Exactly solvable pieces for the spin-1 Heisenberg model on a four-coordinated cubic net, J = (1, 1/4)

Spins 1 sit on an infinite four-coordinated cubic net. Its 3D cell has twelve sites (A1 to A12), and A8(0,−1,0) is A8 shifted by (0,−1,0) cells. Each cell's 24 bonds form two symmetry classes:
class 1, J₁ = 1: A1–A2, A1–A8, A2–A8(0,−1,0), A3–A9, A3–A12, A4–A6(−1,−1,−1), A4–A7, A5–A10(1,0,0), A5–A11, A6–A7, A9–A12(0,0,1), A10–A11 (making chains)
class 2, J₂ = 1/4: A1–A6, A1–A9, A2–A3, A2–A5, A3–A4, A4–A5(−1,0,−1), A6–A10(1,1,0), A7–A8, A7–A12, A8–A11(0,1,0), A9–A10, A11–A12(0,0,1) (making chains)
H = Σ J Sᵢ·Sⱼ counts each bond once, with ħ = 1. Bound the ground-state energy per site, e.

Decimal bounds are rounded outwards (lower ones down, upper ones up). Gaps and percentages come from the printed numbers.

Let cₖ be the mean of ⟨S·S⟩ over class k. The classes have 1 and 1 bonds per site, so e = c₁ + (1/4)c₂. An operator inequality on a small piece, averaged over its symmetry copies, constrains c₁ and c₂ in any state. Minimizing e under such constraints gives a lower bound. A piece's sites are numbered as listed, and a sum of spins shares its letter with its quantum number.

Single bonds allow −2 ≤ c₁, c₂ ≤ 1, so e ≥ −5/2, with the optimum c = (−2, −2).

Stars.
(a) On the two-arm star {A1, A2, A8}, K = S₂+S₃ and T = S₁+K give S₁·K = (1/2)T(T+1) − (1/2)K(K+1) − 1, with minimum −3 at (K, T) = (2, 1) (next −2 at (1, 0), then −1 at (1, 1) and (2, 2)). Its two bonds of class 1 give 2c₁ ≥ −3, which the last optimum's −4 violates.
(b) On the three-arm star {A1, A2, A6, A8}, K = S₂+S₃+S₄ and T = S₁+K give S₁·K = (1/2)T(T+1) − (1/2)K(K+1) − 1, with minimum −4 at (K, T) = (3, 2) (next −3 at (2, 1), then −2 at (1, 0)). Its bonds 1–2, 1–4 (class 1) and 1–3 (class 2) give 2c₁ + c₂ ≥ −4, which the last optimum's −6 violates.
By (a) and (b), e = (1/4)(2c₁) + (1/4)(2c₁ + c₂) ≥ −3/4 − 1 = −7/4, now at c = (−3/2, −1).

Complete multipartite pieces.
(c) On the square {A1, A3, A2, A9} (opposite corners first), K = S₁+S₂, L = S₃+S₄ and T = K+L give K·L = (1/2)T(T+1) − (1/2)L(L+1) − (1/2)K(K+1), with minimum −6 at (K, L, T) = (2, 2, 0) (next −5 at (2, 2, 1)). Its bonds 1–3, 2–4 (class 1) and 1–4, 2–3 (class 2) give 2c₁ + 2c₂ ≥ −6, which the last optimum's −5 satisfies.
They gain nothing, as c = (−3/2, −1) still satisfies the one inequality kept for these pieces.

Trial states give upper bounds.
Put A2, A4, A6, A8, A9, A11 and A12 down and A1, A3, A5, A7 and A10 up, reversing with each step along the first, second or third axis. Then 12 of 12 and 12 of 12 bonds are antiparallel, so c = (−1, −1) and e ≤ −5/4 = −1.25.
On each antiparallel bond of class 1, with i up and j down, now apply exp(−2iθ SˣᵢSʸⱼ), and write s = sin θ, u = cos θ. These gates commute, and a partner of spin S shortens a site's mean spin by u^(2S). Summing 2S over a site's partners gives m = 4. With g = uᵐ⁻¹, a gated bond's ⟨S·S⟩ is multiplied by gᵢgⱼ + s(gᵢ + gⱼ), and any other's by u^(2S) for each partner that its ends don't share:
  c₁ = −u⁶ − 2su³
  c₂ = −u⁸
At s = 0.22, c ≈ (−1.27016, −0.82001) and e ≤ −1.4751.

Each row keeps the pieces above it, except in the last column. Gaps run from the exact fractions above to the −1.4751 of the gated state, relative to its magnitude.
pieces added | inequalities kept for these pieces (the strongest for each left side) | e ≥ | gap | e ≥ from these and single bonds
single bonds | 4 | −2.5000 | 69% | −2.5000
stars | 5 | −1.7500 | 19% | −1.7500
complete multipartite pieces | 1 | −1.7500 | 19% | −2.2500
The last column also rests on:
  for complete multipartite pieces, e = (3/4)c₁ + (1/8)(2c₁ + 2c₂) ≥ −3/2 − 3/4 = −9/4
Of the inequalities kept in all rows together, three aren't printed above, as no bound in the table needs them.

So −1.7500 ≤ e ≤ −1.4751. The gated state leaves slack 0.4597 in (a) and 0.6397 in (b). Multiplied by 1/4 and 1/4, that is 42% and 58% of the gap of 0.2749. With e ≤ −1.4751, the inequalities above force −1.500 ≤ c₁ ≤ −0.975; c₂ ≤ 0.100.

Varying J₂ alone also uses:
  c₁ + 2c₂ ≥ −4, from equal weights on the three-arm star {A1, A2, A6, A9}
  2c₁ + 2c₂ ≥ −5, from equal weights on the four-arm star {A1, A2, A6, A8, A9}
The bound is then a broken line:
J₂ | optimal c | e ≥
0 to 1 | (−3/2, −1) | −3/2 − J₂
1 to 2 | (−1, −3/2) | −1 − (3/2)J₂